A lower bound worked in full for HMgPH₂, (4e, 4o)

The model geometry is Cs, with these bond lengths in Å: Mg–P 2.47; Mg–H1 1.72; P–H2, P–H3 1.41. Angles: P–Mg–H1 180°, H2–P–Mg 93°, H2–P–H3 94°. H is the Coulomb Hamiltonian of 4 electrons in the 4 natural orbitals of a ¹A′ CASSCF/cc-pVDZ solution, with 13 inner orbitals (11 a′, 2 a″) kept full.

Orbitals (Cs labels; main atomic weights):
1 (a′): σ(P–H); P 3p 52%, H2/H3 1s 44%
2 (a″): σ(P–H); H2/H3 1s 53%, P 3p 45%
3 (a″): σ*(P–H); P 3p 52%, H2/H3 1s 45%
4 (a′): σ*(P–H); H2/H3 1s 50%, P 3p 32%

With E_pq = Σ_σ a†_pσ a_qσ, and leaving out the constant energy of the nuclei and inner orbitals, H = Σ h_pq E_pq + ½ Σ (pq|rs)(E_pq E_rs − δ_qr E_ps). The integrals below, rounded to whole millihartrees (mEh), define this finite model, whose lower bounds say nothing about the continuum. Those not related to them by permutation symmetry are zero.
h₁₁ = −1728, h₂₂ = −1671, h₃₃ = −1044, h₄₄ = −1068, h₁₄ = −23, h₂₃ = −48
(11|11) = 447, (22|22) = 438, (33|33) = 433, (44|44) = 490, (11|22) = 424, (11|33) = 405, (11|44) = 452, (22|33) = 420, (22|44) = 440, (33|44) = 432
(12|12) = 116, (13|13) = 57, (14|14) = 81, (23|23) = 87, (24|24) = 76, (34|34) = 114
(11|23) = 41, (12|13) = 65, (12|24) = −73, (12|34) = −105, (13|24) = −63, (13|34) = −71, (14|22) = −26, (14|23) = −64, (14|33) = −26, (14|44) = −20, (22|23) = 32, (23|33) = 21, (23|44) = 57, (24|34) = 82

Enclose its lowest singlet energy E by a trial state and a certificate short enough to check.

Energy bounds are rounded outwards (lower ones down, upper ones up), and floors on eigenvalues and the certificate's constant are rounded down. Gaps come from the printed energies.

The determinant Φ with occupations |2200⟩ has E₀ = 2h₁₁ + 2h₂₂ + (11|11) + (22|22) + 4(11|22) − 2(12|12) = −4449. These orthogonal functions have its spin:
E₃₂²Φ/2, with coupling to Φ (23|23) = 87, lies −2h₂₂ + 2h₃₃ − (22|22) + (33|33) − 4(11|22) + 4(11|33) + 2(12|12) − 2(13|13) = 1291 above it
E₄₁²Φ/2, with coupling to Φ (14|14) = 81, lies −2h₁₁ + 2h₄₄ − (11|11) + (44|44) − 4(11|22) + 4(22|44) + 2(12|12) − 2(24|24) = 1507 above it
E₃₁E₄₂Φ, with squared norm 4 and coupling to Φ 4(13|24) − 2(14|23) = −124
E₄₂²Φ/2, with coupling to Φ (24|24) = 76
E₃₁²Φ/2, with coupling to Φ (13|13) = 57
On Φ and these, H − E₀ has the lower triangle [0; 87, 1291; 81, 0, 1507; −124, 338, 338, 5780; 76, 114, 116, −42, 1440; 57, 116, 114, −42, 0, 1396]. The coefficients 1, −0.07, −0.05, 0.03, −0.04, −0.03 give E ≤ −4449 − 18.6898/1.0135 ≤ −4467.44. Full CI, which is numerically exact, gives E ≤ −4478.440, so the correlation energy E₀ − E is 29.440 mEh.

On 4 electrons, H is a sum over pairs of K = (h + h′)/3 + v, where h and h′ act on the pair's two electrons and v is their repulsion. A singlet has on average 3 singlet and 3 triplet pairs. Each costs at least K's lowest eigenvalue for its spin (the D condition). The normalized pair 11 has 2×(−1728)/3 + 447 = −705.0, and 12 has (−1728 − 1671)/3 + 424 ± 116. Here are K's blocks, as rounded lower triangles, each with a floor on its eigenvalues that was proved by exact elimination.
Singlet 11, 14, 22, 23, 33, 44: [−705.0; −10.8, −399.0; 116.0, −103.2, −676.0; 91.9, −168.0, 22.6, −398.0; 57.0, −100.4, 87.0, 7.1, −263.0; 81.0, −39.1, 76.0, 116.0, 114.0, −222.0] ≥ −832.2
Singlet 12, 13, 24, 34: [−593.0; 90.0, −462.0; −106.7, −169.0, −397.0; −127.0, −104.7, 123.0, −158.0] ≥ −653.7
Triplet 12, 13, 24, 34: [−825.0; −40.0, −576.0; −39.3, −41.0, −549.0; 1.0, −37.3, −41.0, −386.0] ≥ −838.8
Triplet 14, 23: [−561.0; −42.0, −572.0] ≥ −608.9
So E ≥ −3×832.2 − 3×838.8 = −5013.0, a gap of 1816% of the correlation energy.

Holes give the Q condition. The full shell has the Fock elements F₁₁ = −1728 + 447 + 2×424 − 116 + 2×405 − 57 + 2×452 − 81 = 1027, F₂₂ = −1671 + 438 + 2×424 − 116 + 2×420 − 87 + 2×440 − 76 = 1056, F₃₃ = −1044 + 433 + 2×405 − 57 + 2×420 − 87 + 2×432 − 114 = 1645, F₄₄ = −1068 + 490 + 2×452 − 81 + 2×440 − 76 + 2×432 − 114 = 1799, F₁₄ = −3 and F₂₃ = 54, and the energy tr(h + F) = 16. Its 4 holes have −F for h and the same repulsion, and form 3 singlet and 3 triplet pairs.
Singlet 11, 14, 22, 23, 33, 44: [−237.7; 1.4, −409.0; 116.0, −103.2, −266.0; 91.9, −168.0, 19.8, −393.3; 57.0, −100.4, 87.0, 4.2, −663.7; 81.0, −26.9, 76.0, 116.0, 114.0, −709.3] ≥ −836.5
Singlet 12, 13, 24, 34: [−154.3; 88.0, −428.7; −98.0, −169.0, −435.7; −127.0, −96.0, 121.0, −602.0] ≥ −676.0
Triplet 12, 13, 24, 34: [−386.3; −42.0, −542.7; −48.0, −41.0, −587.7; 1.0, −46.0, −43.0, −830.0] ≥ −847.1
Triplet 14, 23: [−571.0; −42.0, −567.3] ≥ −611.3
So E ≥ 16 − 3×836.5 − 3×847.1 = −5034.8, a gap of 1890%.

Subtracting squares first does better. Let γ_pq = ⟨E_pq⟩ and Γ_pq,rs = Σ_στ ⟨a†_pσ a†_qτ a_sτ a_rσ⟩ = Γ_qp,sr = Γ_rs,pq in a real state, so that ⟨H⟩ = Σ h_pq γ_pq + ½ Σ (pr|qs) Γ_pq,rs. ‖B‖² is ⟨B†B⟩ summed over any spin components, P†_pq = a†_p↑a†_q↓ + a†_q↑a†_p↓ (one term if p = q), and σ_pq = a†_p σ a_q with Pauli's matrices.
s₁ = ‖P†₁₂ + 0.83P†₁₃ − 0.76P†₂₄ − 0.1P†₃₄‖² = 4.553 − 1.6889γ₁₁ − 1.5776γ₂₂ − 0.6989γ₃₃ − 0.5876γ₄₄ + 1.686γ₁₄ − 1.812γ₂₃ + Γ₁₂,₁₂ + Γ₁₂,₂₁ + 0.6889Γ₁₃,₁₃ + 0.6889Γ₁₃,₃₁ + 0.5776Γ₂₄,₂₄ + 0.5776Γ₂₄,₄₂ + 0.01Γ₃₄,₃₄ + 0.01Γ₃₄,₄₃ + 1.66Γ₁₂,₁₃ − 1.52Γ₁₂,₂₄ + 1.66Γ₁₂,₃₁ − 0.2Γ₁₂,₃₄ − 1.52Γ₁₂,₄₂ − 0.2Γ₁₂,₄₃ − 1.2616Γ₁₃,₂₄ − 0.166Γ₁₃,₃₄ − 1.2616Γ₁₃,₄₂ − 0.166Γ₁₃,₄₃ + 0.152Γ₂₄,₃₄ + 0.152Γ₂₄,₄₃
s₂ = ‖P†₂₂ + 0.99P†₁₁ + 0.14P†₄₄ + 0.11P†₃₃‖² = 2.0118 − 0.9801γ₁₁ − γ₂₂ − 0.0121γ₃₃ − 0.0196γ₄₄ + 0.49005Γ₁₁,₁₁ + 0.5Γ₂₂,₂₂ + 0.00605Γ₃₃,₃₃ + 0.0098Γ₄₄,₄₄ + 0.99Γ₁₁,₂₂ + 0.1089Γ₁₁,₃₃ + 0.1386Γ₁₁,₄₄ + 0.11Γ₂₂,₃₃ + 0.14Γ₂₂,₄₄ + 0.0154Γ₃₃,₄₄
s₃ = ‖P†₁₂ − 0.91P†₁₃ + 0.33P†₂₄ − 0.08P†₃₄‖² = 3.8868 − 1.8281γ₁₁ − 1.1089γ₂₂ − 0.8345γ₃₃ − 0.1153γ₄₄ − 0.8056γ₁₄ + 1.8728γ₂₃ + Γ₁₂,₁₂ + Γ₁₂,₂₁ + 0.8281Γ₁₃,₁₃ + 0.8281Γ₁₃,₃₁ + 0.1089Γ₂₄,₂₄ + 0.1089Γ₂₄,₄₂ + 0.0064Γ₃₄,₃₄ + 0.0064Γ₃₄,₄₃ − 1.82Γ₁₂,₁₃ + 0.66Γ₁₂,₂₄ − 1.82Γ₁₂,₃₁ − 0.16Γ₁₂,₃₄ + 0.66Γ₁₂,₄₂ − 0.16Γ₁₂,₄₃ − 0.6006Γ₁₃,₂₄ + 0.1456Γ₁₃,₃₄ − 0.6006Γ₁₃,₄₂ + 0.1456Γ₁₃,₄₃ − 0.0528Γ₂₄,₃₄ − 0.0528Γ₂₄,₄₃
s₄ = ‖P†₁₄ − 0.76P†₂₃ − 0.5P†₂₂ − 0.05P†₃₃‖² = 3.4077 − γ₁₁ − 0.8276γ₂₂ − 0.5801γ₃₃ − γ₄₄ − 0.836γ₂₃ + Γ₁₄,₁₄ + Γ₁₄,₄₁ + 0.125Γ₂₂,₂₂ + 0.5776Γ₂₃,₂₃ + 0.5776Γ₂₃,₃₂ + 0.00125Γ₃₃,₃₃ − Γ₁₄,₂₂ − 1.52Γ₁₄,₂₃ − 1.52Γ₁₄,₃₂ − 0.1Γ₁₄,₃₃ + 0.76Γ₂₂,₂₃ + 0.025Γ₂₂,₃₃ + 0.076Γ₂₃,₃₃
s₅ = ‖P†₂₃ + 0.72P†₁₁ − 0.71P†₁₄ + 0.07P†₄₄‖² = 3.5315 − 1.0225γ₁₁ − γ₂₂ − γ₃₃ − 0.509γ₄₄ + 1.1218γ₁₄ + 0.2592Γ₁₁,₁₁ + 0.5041Γ₁₄,₁₄ + 0.5041Γ₁₄,₄₁ + Γ₂₃,₂₃ + Γ₂₃,₃₂ + 0.00245Γ₄₄,₄₄ − 1.0224Γ₁₁,₁₄ + 1.44Γ₁₁,₂₃ + 0.0504Γ₁₁,₄₄ − 1.42Γ₁₄,₂₃ − 1.42Γ₁₄,₃₂ − 0.0994Γ₁₄,₄₄ + 0.14Γ₂₃,₄₄
s₆ = ‖σ₂₃ − 0.92σ₁₄ − 0.12σ₃₂ + 0.11σ₄₁‖² = 0.0363γ₁₁ + 0.0432γ₂₂ + 3γ₃₃ + 2.5392γ₄₄ − 1.717Γ₁₄,₁₄ − 0.8585Γ₁₄,₄₁ − 2.0288Γ₂₃,₂₃ − 1.0144Γ₂₃,₃₂ + 0.6072Γ₁₁,₄₄ − 0.8816Γ₁₂,₃₄ − 0.4408Γ₁₂,₄₃ + 3.7328Γ₁₃,₂₄ + 1.8664Γ₁₃,₄₂ + 0.72Γ₂₂,₃₃
s₇ = ‖σ₂₄ − 0.9σ₁₃ − 0.1σ₄₂ + 0.08σ₃₁‖² = 0.0192γ₁₁ + 0.03γ₂₂ + 2.43γ₃₃ + 3γ₄₄ − 1.6328Γ₁₃,₁₃ − 0.8164Γ₁₃,₃₁ − 2.02Γ₂₄,₂₄ − 1.01Γ₂₄,₄₂ + 0.432Γ₁₁,₃₃ − 0.34Γ₁₂,₃₄ − 0.68Γ₁₂,₄₃ + 3.632Γ₁₄,₂₃ + 1.816Γ₁₄,₃₂ + 0.6Γ₂₂,₄₄
s₈ = ‖E₂₃ + 0.08E₃₂ − 0.08E₄₁‖² = 0.0064γ₁₁ + 0.0064γ₂₂ + γ₃₃ + 0.0064Γ₁₄,₄₁ + 1.0064Γ₂₃,₃₂ − 0.16Γ₁₂,₄₃ − 0.0128Γ₁₃,₄₂ + 0.16Γ₂₂,₃₃
s₉ = ‖P†₁₄ + 0.43P†₂₃ + 0.38P†₁₁ + 0.02P†₄₄‖² = 2.5146 − 1.1444γ₁₁ − 0.1849γ₂₂ − 0.1849γ₃₃ − 1.0004γ₄₄ − 0.8γ₁₄ + 0.0722Γ₁₁,₁₁ + Γ₁₄,₁₄ + Γ₁₄,₄₁ + 0.1849Γ₂₃,₂₃ + 0.1849Γ₂₃,₃₂ + 0.0002Γ₄₄,₄₄ + 0.76Γ₁₁,₁₄ + 0.3268Γ₁₁,₂₃ + 0.0076Γ₁₁,₄₄ + 0.86Γ₁₄,₂₃ + 0.86Γ₁₄,₃₂ + 0.04Γ₁₄,₄₄ + 0.0172Γ₂₃,₄₄

In ⟨H⟩ − 99.4s₁ − 115s₂ − 25s₃ − 129s₄ − 78s₅ − 65.1s₆ − 67.7s₇ − 44.8s₈ − 2s₉, these coefficients change:
constant: −4.553×99.4 − 2.0118×115 − 3.8868×25 − 3.4077×129 − 3.5315×78 − 2.5146×2 ≥ −1501.18
γ₁₁: −1728 + 1.6889×99.4 + 0.9801×115 + 1.8281×25 + 129 + 1.0225×78 − 0.0363×65.1 − 0.0192×67.7 − 0.0064×44.8 + 1.1444×2 ≈ −1194.62
γ₂₂: −1671 + 1.5776×99.4 + 115 + 1.1089×25 + 0.8276×129 + 78 − 0.0432×65.1 − 0.03×67.7 − 0.0064×44.8 + 0.1849×2 ≈ −1191.46
γ₃₃: −1044 + 0.6989×99.4 + 0.0121×115 + 0.8345×25 + 0.5801×129 + 78 − 3×65.1 − 2.43×67.7 − 44.8 + 0.1849×2 ≈ −1203.68
γ₄₄: −1068 + 0.5876×99.4 + 0.0196×115 + 0.1153×25 + 129 + 0.509×78 − 2.5392×65.1 − 3×67.7 + 1.0004×2 ≈ −1202.16
γ₁₄: −46 − 1.686×99.4 + 0.8056×25 − 1.1218×78 + 0.8×2 ≈ −279.35
γ₂₃: −96 + 1.812×99.4 − 1.8728×25 + 0.836×129 ≈ 145.14
Γ₁₁,₁₁: 223.5 − 0.49005×115 − 0.2592×78 − 0.0722×2 ≈ 146.78
Γ₁₂,₁₂: 424 − 99.4 − 25 = 299.6
Γ₁₂,₂₁: 116 − 99.4 − 25 = −8.4
Γ₁₃,₁₃: 405 − 0.6889×99.4 − 0.8281×25 + 1.6328×67.7 ≈ 426.36
Γ₁₃,₃₁: 57 − 0.6889×99.4 − 0.8281×25 + 0.8164×67.7 ≈ 23.09
Γ₁₄,₁₄: 452 − 129 − 0.5041×78 + 1.717×65.1 − 2 ≈ 393.46
Γ₁₄,₄₁: 81 − 129 − 0.5041×78 + 0.8585×65.1 − 0.0064×44.8 − 2 ≈ −33.72
Γ₂₂,₂₂: 219 − 0.5×115 − 0.125×129 ≈ 145.38
Γ₂₃,₂₃: 420 − 0.5776×129 − 78 + 2.0288×65.1 − 0.1849×2 ≈ 399.19
Γ₂₃,₃₂: 87 − 0.5776×129 − 78 + 1.0144×65.1 − 1.0064×44.8 − 0.1849×2 ≈ −44.93
Γ₂₄,₂₄: 440 − 0.5776×99.4 − 0.1089×25 + 2.02×67.7 ≈ 516.62
Γ₂₄,₄₂: 76 − 0.5776×99.4 − 0.1089×25 + 1.01×67.7 ≈ 84.24
Γ₃₃,₃₃: 216.5 − 0.00605×115 − 0.00125×129 ≈ 215.64
Γ₃₄,₃₄: 432 − 0.01×99.4 − 0.0064×25 ≈ 430.85
Γ₃₄,₄₃: 114 − 0.01×99.4 − 0.0064×25 ≈ 112.85
Γ₄₄,₄₄: 245 − 0.0098×115 − 0.00245×78 − 0.0002×2 ≈ 243.68
Γ₁₁,₁₄: 1.0224×78 − 0.76×2 ≈ 78.23
Γ₁₁,₂₂: 116 − 0.99×115 = 2.15
Γ₁₁,₂₃: 130 − 1.44×78 − 0.3268×2 ≈ 17.03
Γ₁₁,₃₃: 57 − 0.1089×115 − 0.432×67.7 ≈ 15.23
Γ₁₁,₄₄: 81 − 0.1386×115 − 0.0504×78 − 0.6072×65.1 − 0.0076×2 ≈ 21.59
Γ₁₂,₁₃: 82 − 1.66×99.4 + 1.82×25 ≈ −37.5
Γ₁₂,₂₄: −146 + 1.52×99.4 − 0.66×25 ≈ −11.41
Γ₁₂,₃₁: 130 − 1.66×99.4 + 1.82×25 ≈ 10.5
Γ₁₂,₃₄: −126 + 0.2×99.4 + 0.16×25 + 0.8816×65.1 + 0.34×67.7 ≈ −21.71
Γ₁₂,₄₂: −52 + 1.52×99.4 − 0.66×25 ≈ 82.59
Γ₁₂,₄₃: −128 + 0.2×99.4 + 0.16×25 + 0.4408×65.1 + 0.68×67.7 + 0.16×44.8 ≈ −22.22
Γ₁₃,₂₄: −210 + 1.2616×99.4 + 0.6006×25 − 3.7328×65.1 ≈ −312.59
Γ₁₃,₃₄: −142 + 0.166×99.4 − 0.1456×25 ≈ −129.14
Γ₁₃,₄₂: −128 + 1.2616×99.4 + 0.6006×25 − 1.8664×65.1 + 0.0128×44.8 ≈ −108.51
Γ₁₃,₄₃: −52 + 0.166×99.4 − 0.1456×25 ≈ −39.14
Γ₁₄,₂₂: −146 + 129 = −17
Γ₁₄,₂₃: −210 + 1.52×129 + 1.42×78 − 3.632×67.7 − 0.86×2 ≈ −150.77
Γ₁₄,₃₂: −126 + 1.52×129 + 1.42×78 − 1.816×67.7 − 0.86×2 ≈ 56.18
Γ₁₄,₃₃: −142 + 0.1×129 = −129.1
Γ₁₄,₄₄: −40 + 0.0994×78 − 0.04×2 ≈ −32.33
Γ₂₂,₂₃: 64 − 0.76×129 = −34.04
Γ₂₂,₃₃: 87 − 0.11×115 − 0.025×129 − 0.72×65.1 − 0.16×44.8 ≈ 17.09
Γ₂₂,₄₄: 76 − 0.14×115 − 0.6×67.7 = 19.28
Γ₂₃,₃₃: 42 − 0.076×129 ≈ 32.2
Γ₂₃,₄₄: 164 − 0.14×78 − 0.0172×2 ≈ 153.05
Γ₂₄,₃₄: 114 − 0.152×99.4 + 0.0528×25 ≈ 100.21
Γ₂₄,₄₃: 164 − 0.152×99.4 + 0.0528×25 ≈ 150.21
Γ₃₃,₄₄: 114 − 0.0154×115 ≈ 112.23
Sharing each, unrounded, among its equal moments gives new integrals, and a new K.
Singlet 11, 14, 22, 23, 33, 44: [−502.85; −10.53, −439.18; 2.15, −12.02, −503.56; 12.04, −47.29, 10.14, −444.12; 15.23, −91.29, 17.09, 56.98, −371.17; 21.59, −88.70, 19.28, 108.22, 112.23, −314.07] ≥ −506.16
Singlet 12, 13, 24, 34: [−504.16; 10.69, −349.98; −10.97, −210.55, −197.01; −21.96, −130.70, 149.40, −258.25] ≥ −506.16
Triplet 12, 13, 24, 34: [−487.36; 0.19, −396.16; −0.44, −102.04, −365.50; 0.26, 1.56, −0.81, −483.95] ≥ −487.40
Triplet 14, 23: [−371.75; −103.47, −354.26] ≥ −466.85
So E ≥ −1501.18 − 3×506.16 − 3×487.40 = −4481.86, a gap of 12%, and with the short trial state −4481.86 ≤ E ≤ −4467.44.

What each square buys, with the weights optimized afresh each time:
square | E ≥ with those up to it | E ≥ with all but it
s₁ | −4747 | −4712
s₂ | −4584.8 | −4703
s₃ | −4563.6 | −4519.3
s₄ | −4543.6 | −4538.0
s₅ | −4519.5 | −4522.2
s₆ | −4502.2 | −4510.4
s₇ | −4483.5 | −4502.2
s₈ | −4481.6 | −4483.5
s₉ | −4481.1 | −4481.6

A semidefinite program over all squares of aa, a†a† and a†a (DQG) certifies −4479.094 (a gap of 2.2%, in 0.02 s). Adding T1 and T2′, the sums of two squares of cubic operators whose three-electron terms cancel, gives −4478.441 (exact but for rounding).